¹⁴⁴Sn in the f7/2–p3/2–p1/2–h9/2–f5/2 shell model with a contact force

¹⁴⁴Sn is modelled as twelve neutrons outside an inert ¹³²Sn core, in the finite basis of the orbits 1f7/2, 2p3/2, 2p1/2, 0h9/2 and 1f5/2 at ε = 0, 0.9, 1.4, 1.6 and 2 MeV. They interact only through the contact force −C b³ δ(r₁ − r₂), for oscillator orbitals of length b, with C = 60 MeV. Bound the ground-state energy E, the lowest of 5,582,751 levels.

Bounds are rounded outwards (lower ones down, upper ones up). Gaps come from the printed numbers, and each set of other percentages is rounded to sum to 100%, counting any unlisted rest.

Some diagonal elements of the interaction V, in MeV:
f7/2–f7/2, J = 0, 2, 4, 6: −2.07, −0.49, −0.24, −0.12
f7/2–p3/2, J = 2…5: −0.66, 0, −0.20, 0
f7/2–p1/2, J = 3, 4: 0, −0.29
p3/2–p3/2, J = 0, 2: −1.74, −0.35
p3/2–p1/2, J = 1, 2: 0, −0.69
p1/2–p1/2, J = 0: −0.87
Between J = 0 pairs in f7/2, p3/2, p1/2, h9/2, f5/2, V ≈ [−2.07, −0.91, −0.64, −1.14, −1.79; −0.91, −1.74, −1.23, −0.68, −0.79; −0.64, −1.23, −0.87, −0.48, −0.56; −1.14, −0.68, −0.48, −2.37, −0.99; −1.79, −0.79, −0.56, −0.99, −1.55].

Average over all determinants of (f7/2)⁸ (p3/2)⁴. Pair counts times means of the unrounded V are 28·(−0.2960) for f7/2–f7/2, 32·(−0.1608) for f7/2–p3/2 and 6·(−0.5789) for p3/2–p3/2. With Σε = 3.6, this centroid gives E ≤ −13.30.

H is the sum over 66 pairs of V + (ε₁ + ε₂)/11, whose lowest eigenvalues are at least −5.397 (J = 0), −1.972 (J = 2), −1.472 (J = 0), −1.168 (J = 4) and −1.106 (J = 0). So E ≥ 66·(−5.397) ≥ −356.21. By Yang's bound one pair state holds at most 12·20/(2·30) = 4 pairs, so filling the multiplets gives E ≥ 4·(−5.397) + 20·(−1.972) + 4·(−1.472) + 36·(−1.168) + 2·(−1.106) ≥ −111.18.

Minimizing ⟨H⟩ over two-body density matrices that obey necessary conditions gives a lower bound. Coupled to good angular momentum, the matrix has 241 entries. D, Q and G require ⟨O†O⟩ ≥ 0 for O = aa, a†a† and a†a, and T1 and T2 require ⟨O†O + OO†⟩ ≥ 0 for a†a†a† and a†a†a, in blocks labelled by the rank of O. Where a row's optimum clearly violates a block not yet imposed, one is named.
conditions | blocks, largest size | E ≥ | gap | violated eigenvalue | time
D | 9, 11 | −356.139 | 3828% | G(1): −4.9 | 70 ms
DQ | 18, 11 | −356.139 | 3828% | G(1): −4.9 | 0.1 s
DG | 19, 20 | −22.457 | 4.9% | Q(0): −0.12 | 0.2 s
DQG | 28, 20 | −22.442 | 4.7% | T2(3/2): −0.20 | 0.3 s
+T1 | 40, 65 | −22.412 | 4.4% | T2(5/2): −0.095 | 2 s
+T2 | 53, 204 | −22.070 | 0.48% | – | 48 s
From above, Hartree–Fock (0.2 s) gives −13.472 and seniority 0 (90 states, 0.2 s) gives −22.028. So −22.070 ≤ E ≤ −22.028 MeV, with the lower bound from the +T2 row, whose own certificate isn't printed. Gaps to that upper bound are shares of 8.728 MeV, the trial state's gain below the centroid, and include that state's own error.

In the trial state, the DQG certificate's squares make up its gap of 0.414 MeV (G 51%, D 38%, Q 11%). Of its 10 G blocks, these matter most. Listed, from unrounded values, are the lowest eigenvalue at the DQ optimum, the MeV lost if the block is dropped, its squares' value in the trial state, and the main transitions in its leading square.
block | eigenvalue | loss | value | transitions
(1) | −4.94 | 22 | 0.04 | 30% h9/2→h9/2, 26% f5/2→f7/2, 13% f5/2→f5/2
(3) | −4.94 | 5.8 | 0.03 | 34% h9/2→h9/2, 17% f7/2→f7/2, 10% f5/2→f7/2
(5) | −4.94 | 1.8 | 0.02 | 26% f7/2→f7/2, 23% f5/2→f7/2, 18% h9/2→h9/2
(2) | −4.93 | 0.082 | 0.07 | 20% p3/2→f7/2, 13% p1/2→p3/2, 9% h9/2→f5/2
(4) | −4.93 | 0.041 | 0.03 | 19% h9/2→p1/2, 12% f5/2→f7/2, 10% p3/2→f7/2

The orbits' occupations (uncertified), and the number of pairs in the fullest J = 0 state, with I the total spin:
optimum | f7/2 | p3/2 | p1/2 | h9/2 | f5/2 | pairs | ⟨I²⟩
DQ | 3.95 | 1.97 | 0.95 | 2.53 | 2.60 | 66.00 | −1556.6
DQG | 5.65 | 2.20 | 0.82 | 1.67 | 1.66 | 3.33 | 0.0
+T1 | 5.61 | 2.22 | 0.84 | 1.66 | 1.67 | 3.35 | 0.0
+T2 | 5.47 | 2.07 | 0.85 | 1.84 | 1.78 | 3.46 | 0.1
Hartree–Fock | 7.99 | 3.20 | 0.80 | <0.001 | 0.01 | 1.00 | 3.4
seniority 0 | 5.41 | 2.06 | 0.84 | 1.89 | 1.80 | 3.49 | 0

With ⟨H⟩ ≤ −22.02 added, the last rung proves that the lowest state has, on average, 5.11 to 5.81 nucleons in f7/2, 1.78 to 2.36 in p3/2, 0.63 to 1.06 in p1/2, 1.48 to 2.22 in h9/2 and 1.49 to 2.08 in f5/2. So f7/2 holds at least 2.19 fewer than the 8 of simple filling.